14 repelling beads joined by 17 springs into two beads bridged by strands of 1, 3, 3, 5 and 5 springs

Classical beads a to n move in a plane. Each of the springs ab, aj, bc, cd, cf, ch, cn, de, dg, di, dk, ef, gh, ij, kl, lm, mn has the energy r²/2, and each of the 91 pairs of beads adds −ln r, r being their distance. Springs can cross. Enclose the lowest energy E₀.

Bounds are rounded outwards (lower ones down, upper ones up), the best c down, and energies in other dimensions up. Unless stated otherwise, gaps come from the printed bounds.

For any w > 0, −ln r ≥ m(w) − wr²/2 with m = (1 + ln w)/2, and equality at w = 1/r². Giving each pair a weight w leaves Σ m(w) plus a quadratic form in the positions, with the matrix Ω = L − L(w), where L is the springs' graph Laplacian and L(w) that of the weights. So Ω ⪰ 0 proves E₀ ≥ Σ m(w).

Equal weights. The degrees are 2, 2, 5, 5, 2, 2, 2, 2, 2, 2, 2, 2, 2, 2, and det(λ − L) = λ(λ − 1)²(λ − 3)(λ² − 3λ + 1)(λ² − 5λ + 5)(λ³ − 8λ² + 16λ − 7)(λ³ − 13λ² + 51λ − 62). Its lowest nonzero root, 0.382, must cover the eigenvalue 14w of L(w), so w = 0.02728 (rounded down) and E₀ ≥ −118.38.

Paths. There are 17, 28, 30, 14, 2 pairs at graph distances D = 1, 2, 3, 4, 5. Try w = c/D². By Cauchy–Schwarz a pair's r² is at most D times the sum of r² along a shortest path, so it loads each spring there by c/D, shared equally among such paths. The loads, divided by c, are
cd: 1 + 6/2 + (29/3)/3 + (14/3)/4 + (2/3)/5 = 8.5222
bc cn di dk: 1 + 5/2 + (17/2)/3 + 5/4 + 1/5 = 7.7833
cf ch de dg: 1 + 4/2 + 5/3 + 2/4 = 5.1667
ab ij kl mn: 1 + 2/2 + (9/2)/3 + 4/4 + 1/5 = 4.7
aj lm: 1 + 2/2 + (3/2)/3 + (7/3)/4 + (2/3)/5 = 3.2167
ef gh: 1 + 1/2 + (8/3)/3 + (4/3)/4 = 2.7222
Loads up to 1 keep Ω ⪰ 0, so c ≈ 0.1173. The unrounded c gives m ≈ −0.5713, −1.2645, −1.6700, −1.9576, −2.1808 and E₀ ≥ −126.99. Testing Ω directly allows c = 0.2033, for −101.98.

Free weights. E is convex in the Gram matrix of the beads, so its minimum in 13 dimensions is easy to find, and its unrounded distances give the best w, here rounded down.
pairs | D | r | w | m | r in 2D
ab ij kl mn | 1 | 2.177 | 0.211 | −0.2779 | 2.10–2.24
aj lm | 1 | 1.643 | 0.37 | 0.0029 | 1.50
bc cn di dk | 1 | 3.177 | 0.099 | −0.6563 | 3.24–3.51
cd | 1 | 2.021 | 0.244 | −0.2053 | 1.49
cf ch de dg | 1 | 2.122 | 0.222 | −0.2525 | 1.83–2.29
ef gh | 1 | 1.444 | 0.479 | 0.1320 | 1.16
ac cm dj dl | 2 | 5.161 | 0.0375 | −1.1417 | 5.18–5.64
ai bj km ln | 2 | 3.160 | 0.1 | −0.6513 | 2.80–3.08
bd ci ck dn | 2 | 4.068 | 0.0604 | −0.9034 | 3.46–4.28
bf bh ei ek fn gi gk hn | 2 | 4.230 | 0.0558 | −0.9430 | 3.43–4.76
bn ik | 2 | 5.811 | 0.0296 | −1.2600 | 6.62
ce cg df dh | 2 | 2.724 | 0.134 | −0.5050 | 1.32–3.20
eg fh | 2 | 3.318 | 0.0908 | −0.6995 | 4.12
ad cj cl dm | 3 | 5.473 | 0.0333 | −1.2011 | 5.23–5.95
af ah ej el fm gj gl hm | 3 | 5.987 | 0.0278 | −1.2914 | 5.35–6.43
an bm il jk | 3 | 7.785 | 0.0164 | −1.5552 | 8.65–8.82
be bg en fi fk gn hi hk | 3 | 4.744 | 0.0444 | −1.0573 | 2.51–5.21
bi kn | 3 | 3.192 | 0.0981 | −0.6609 | 2.63
bk in | 3 | 6.630 | 0.0227 | −1.3927 | 6.81–7.44
eh fg | 3 | 3.619 | 0.0763 | −0.7865 | 3.43–5.00
ae ag em fj fl gm hj hl | 4 | 6.182 | 0.0261 | −1.3229 | 4.75–6.41
ak bl im jn | 4 | 8.115 | 0.0151 | −1.5965 | 8.73–9.19
am jl | 4 | 9.615 | 0.0108 | −1.7641 | 10.82
al jm | 5 | 9.755 | 0.0105 | −1.7782 | 10.77–11.06
Ω has the diagonal 1.088, 1.147, 3.584, 3.584, 0.69, 0.69, 0.69, 0.69, 1.147, 1.088, 1.147, 1.088, 1.088, 1.147, and exact elimination finds only the positive pivots 1.09, 0.575, 2.25, 3.39, 0.504, 0.03, 0.456, 0.006, 0.574, 0.003, 0.235, 0.02, 0.01. So E₀ ≥ −88.50. Weights of 14 digits (0.02 s) give −88.41, and with the best of 150 descents in 2D,
−88.41 ≤ E₀ ≤ −85.58.

Relative to the spring energy, which the virial theorem fixes at 45.5, the gap is 72% with equal weights, 91% with paths, 36% with the best c and 6.2% with free weights. The relaxed optimum spans 4 dimensions (numerically), with Σx² = 126, 22.5, 17.0, 11.0 along its principal axes. The trial has Σx² = 162, 27.5. Of the gap, from unrounded values, 9.1% is the quadratic form Ω, and the tangents lose 90.9%, led by the rows of ce (26.4%), be (21.5%) and bf (5.5%). The best energies found in 1D (−75.57) and in 3D (−87.97) obey the same bound.